A wire network of seven cells at flux 1/5 per square

1 1 · 2 · ·
1 1 3 4 · ·
5 5 5 5 6 7

Equal digits mark the unit squares of one cell, and thin wires follow the cells' outlines. With f = 1/5 flux quanta per square, bound the lowest eigenvalue λ of (−i d/ds − a)², where a is the vector potential along a wire and junctions are Kirchhoff. In a superconductor, λ sets the Little–Parks shift of Tc.

Bounds are rounded outwards (lower ones down, upper ones up). Percentages come from the printed bounds.

From the picture's lower left corner, the junctions are at A(2, 2), B(3, 2), C(4, 2), D(0, 1), E(2, 1), F(3, 1), G(4, 1), H(5, 1), I(4, 0), J(5, 0). A ring of length P whose flux is δ from an integer costs at least (2πδ/P)². Share out each wire's kinetic energy among rings:

cells enclosed | wires | P | flux | level | share | share×level ≥
1 | AD AE DE | 8 | 4/5 | π²/400 | 1/10 | 0.0024
2 | BC BC′ | 4 | 1/5 | π²/100 | 1/5 | 0.0197
3 | AB AE BF EF | 4 | 1/5 | π²/100 | 1/10 | 0.0098
6 | GH GI HJ IJ | 4 | 1/5 | π²/100 | 1/10 | 0.0098
7 | HJ HJ′ | 4 | 1/5 | π²/100 | 1/10 | 0.0098
1, 5 | AD AE DI EF FG GI | 14 | 8/5 | 4π²/1225 | 2/5 | 0.0128
2, 4 | BC′ BF CG FG | 6 | 2/5 | 4π²/225 | 1/10 | 0.0175
6, 7 | GH GI HJ′ IJ | 6 | 2/5 | 4π²/225 | 1/10 | 0.0175
1, 2, 3, 4 | AB AD BC′ CG DE EF FG | 14 | 7/5 | 4π²/1225 | 2/5 | 0.0128
3, 4, 5, 6 | AB AE BC CG DE DI GH HJ IJ | 14 | 7/5 | 4π²/1225 | 3/10 | 0.0096
3, 5, 6, 7 | AB AE BF DE DI FG GH HJ′ IJ | 16 | 7/5 | π²/400 | 1/10 | 0.0024
4, 5, 6, 7 | BC BF CG DE DI EF GH HJ′ IJ | 16 | 7/5 | π²/400 | 1/10 | 0.0024
1, 2, 3, 4, 5, 6 | AB AD BC′ CG DI GH HJ IJ | 18 | 12/5 | 4π²/2025 | 1/10 | 0.0019

No wire's shares may exceed 1 in all, and each wire collects share×level from every ring through it. The phase θ is for later.

wire | cells beside it | ℓ | θ = 2πf∫x dy | share used | cost per probability
AB | 3 | 1 | 0 | 1 | 0.0098 + 0.0128 + 0.0096 + 0.0024 + 0.0019 = 0.0365
AD | 1 | 5 | 4π/5 | 1 | 0.0024 + 0.0128 + 0.0128 + 0.0019 = 0.0299
AE | 1, 3 | 1 | −4π/5 | 1 | 0.0024 + 0.0098 + 0.0128 + 0.0096 + 0.0024 = 0.0370
BC | 2, 4 | 1 | 0 | 3/5 | 0.0197 + 0.0096 + 0.0024 = 0.0317
BC′ | 2 | 3 | −2π/5 | 4/5 | 0.0197 + 0.0175 + 0.0128 + 0.0019 = 0.0519
BF | 3, 4 | 1 | −6π/5 | 2/5 | 0.0098 + 0.0175 + 0.0024 + 0.0024 = 0.0321
CG | 4 | 1 | −8π/5 | 1 | 0.0175 + 0.0128 + 0.0096 + 0.0024 + 0.0019 = 0.0442
DE | 1, 5 | 2 | 0 | 1 | 0.0024 + 0.0128 + 0.0096 + 0.0024 + 0.0024 = 0.0296
DI | 5 | 5 | 0 | 1 | 0.0128 + 0.0096 + 0.0024 + 0.0024 + 0.0019 = 0.0291
EF | 3, 5 | 1 | 0 | 1 | 0.0098 + 0.0128 + 0.0128 + 0.0024 = 0.0378
FG | 4, 5 | 1 | 0 | 1 | 0.0128 + 0.0175 + 0.0128 + 0.0024 = 0.0455
GH | 6 | 1 | 0 | 4/5 | 0.0098 + 0.0175 + 0.0096 + 0.0024 + 0.0024 + 0.0019 = 0.0436
GI | 5, 6 | 1 | −8π/5 | 3/5 | 0.0098 + 0.0128 + 0.0175 = 0.0401
HJ | 6, 7 | 1 | −2π | 3/5 | 0.0098 + 0.0098 + 0.0096 + 0.0019 = 0.0311
HJ′ | 7 | 3 | −12π/5 | 2/5 | 0.0098 + 0.0175 + 0.0024 + 0.0024 = 0.0321
IJ | 6 | 1 | 0 | 4/5 | 0.0098 + 0.0175 + 0.0096 + 0.0024 + 0.0024 + 0.0019 = 0.0436

The cheapest wire bounds the whole, so λ ≥ 0.0291, set by DI. From above, London's trial state has constant modulus. If its phase winds (1, 0, 0, 0, 1, 0, 0) times around the cells, its loop currents 2πj obey Kirchhoff's equations, with lengths as resistances and winding − flux as the source:

8j₁ − j₃ − 2j₅ = 1 − 4/5
4j₂ − j₄ = −1/5
−j₁ + 4j₃ − j₄ − j₅ = −1/5
−j₂ − j₃ + 4j₄ − j₅ = −1/5
−2j₁ − j₃ − j₄ + 10j₅ − j₆ = 1 − 4/5
−j₅ + 4j₆ − j₇ = −1/5
−j₆ + 4j₇ = −1/5

Thus j ≈ (0.01718, −0.07096, −0.06621, −0.08384, 0.00181, −0.06618, −0.06655), and Σj×(right side) ≈ 0.07455. Times 4π², over the total length 29, this gives λ ≤ 0.1015. The windings (0, 0, 0, 0, 1, 0, 0) give the next-lowest value, 0.2458.

Solving on each wire gives an exact count. The levels below k² number Σ⌊kℓ/π⌋ plus the negative pivots of the Hermitian matrix with diagonal Σ cot kℓ and off-diagonals −Σexp(iθ)/sin kℓ.

Here every kℓ is below π, so only the pivots count.

k | pivots, A to J | count
0.2656 | 7.60, 10.1, 6.37, 2.02, 4.15, 4.28, 9.21, 6.75, 3.30, 0.0067 | 0
0.2657 | 7.60, 10.1, 6.37, 2.02, 4.15, 4.28, 9.20, 6.75, 3.29, −0.011 | 1

The count gives 0.070543 ≤ λ ≤ 0.070597. The rings reach 41% of that upper bound, and London's exceeds it by 44%.

The three methods at this and other fields:

flux f | rings' bound, best shares | λ | London's bound | windings
1/12 | 0.0276 | 0.0570 to 0.0571 | 0.0755 | (0, 0, 0, 0, 1, 0, 0)
1/6 | 0.0433 | 0.0809 to 0.0810 | 0.0903 | (1, 0, 0, 0, 1, 0, 0)
1/5 | 0.0302 | 0.070543 to 0.070597 | 0.102 | (1, 0, 0, 0, 1, 0, 0)
1/4 | 0.0483 | 0.0776 to 0.0777 | 0.171 | (1, 0, 0, 0, 1, 0, 0)
1/3 | 0.0348 | 0.115 to 0.116 | 0.314 | (1, 0, 0, 0, 2, 0, 0)
5/12 | 0.0464 | 0.113 to 0.114 | 0.350 | (2, 0, 0, 1, 2, 0, 1)
1/2 | 0.0600 | 0.0870 to 0.0871 | 0.333 | (2, 0, 0, 1, 2, 1, 0)